Casimir inequalities for the spin-(½, 1, 1, 1, 5/2) Heisenberg chain of corner-sharing hexagons

Each cell n ∈ ℤ has spins aₙ, bₙ, cₙ, dₙ and fₙ of lengths ½, 1, 1, 1 and 5/2 (ħ = 1), and

H = Σₙ [−4 (aₙ·bₙ + aₙ·cₙ + dₙ·aₙ₊₁ + fₙ·aₙ₊₁) + 3 (bₙ·dₙ + cₙ·fₙ)].

Bound the ground-state energy per cell, e, in exact rationals by adding angular momenta.

Bounds and percentage ranges are rounded outwards (lower ends down, upper ends up). The gap and percentages come from the printed bounds.

Averaged over n, let x = ⟨aₙ·bₙ⟩, y = ⟨aₙ·cₙ⟩, z = ⟨dₙ·aₙ₊₁⟩, u = ⟨fₙ·aₙ₊₁⟩, v = ⟨bₙ·dₙ⟩ and w = ⟨cₙ·fₙ⟩, so that e = −4x − 4y − 4z − 4u + 3v + 3w. A block here is two groups of spins, with one coupling inside each and one between them. The pairs in a group of total length A add up to [A(A + 1) − Σs(s + 1)]/2, and groups of lengths A ≥ B have a scalar product in [−B(A + 1), AB]. A block's lowest level is a linear inequality on the means, and a linear program combines these.

Single bonds give x ≤ 1/2, y ≤ 1/2, z ≤ 1/2, u ≤ 5/4, v ≥ −2 and w ≥ −7/2, so e ≥ −2 − 2 − 2 − 5 − 6 − 21/2 = −55/2 = −27.5. Such blocks of three, four, five or six gain nothing in x, y, z, u, v and w alone.

All two-group blocks of up to six among seven consecutive spins (ordered a₁, b₁, c₁, d₁, f₁, a₂, …), with 30 unknowns, stay at −55/2.

From above, take products of blocks in which two groups at full length are coupled to their least total spin. The projection theorem gives the moments, and a bond between blocks has their product. Periods of 1 and 2 cells were searched.
- Single spins, repeated every two cells: point a₁, b₁, c₁, d₂, f₂ up and d₁, f₁, a₂, b₂, c₂ down. Then x = 1/2, y = 1/2, z = 1/2, u = 5/4, v = −1 and w = −5/2, so e ≤ −43/2 = −21.5.
- Pairs, repeated every two cells: couple f₁ with c₁ to total spin 3/2, pointing down, so that ⟨c₁·f₁⟩ = −7/2, ⟨fᶻ₁⟩ = −21/10 and ⟨cᶻ₁⟩ = 3/5; likewise f₂ with c₂, pointing up; point a₁, b₁, d₂ up and d₁, a₂, b₂ down. Then x = 1/2, y = 3/10, z = 1/2, u = 21/20, v = −1 and w = −7/2, so e ≤ −229/10 = −22.9.
- Up to five spins: nothing lower was found.

Numerically, locally translation-invariant density matrices on 8 spins certify e ≥ −25.546 (3 s for the best cluster tried), and a matrix-product state of bond dimension 32 certifies e ≤ −25.207 (1 s). The gap between the rational bounds −55/2 and −229/10 is 4.60, about 18% of |e| ≈ 25.207. By the numerical bounds, the rational lower bound's own error is 42 to 50% of that gap.

The matrix-product state has x = 0.4196, y = 0.4336, z = 0.4205, u = 1.1926, v = −1.7009 and w = −3.4133 (uncertified). Its excess over −55/2 is the sum of each inequality's slack times its multiplier:

inequality | slack | multiplier | product
x ≤ 1/2 | 0.0804 | 4 | 0.3216
y ≤ 1/2 | 0.0664 | 4 | 0.2656
z ≤ 1/2 | 0.0795 | 4 | 0.3180
u ≤ 5/4 | 0.0574 | 4 | 0.2296
v ≥ −2 | 0.2991 | 3 | 0.8973
w ≥ −7/2 | 0.0867 | 3 | 0.2601

These products, from the rounded means, add up to 2.2922.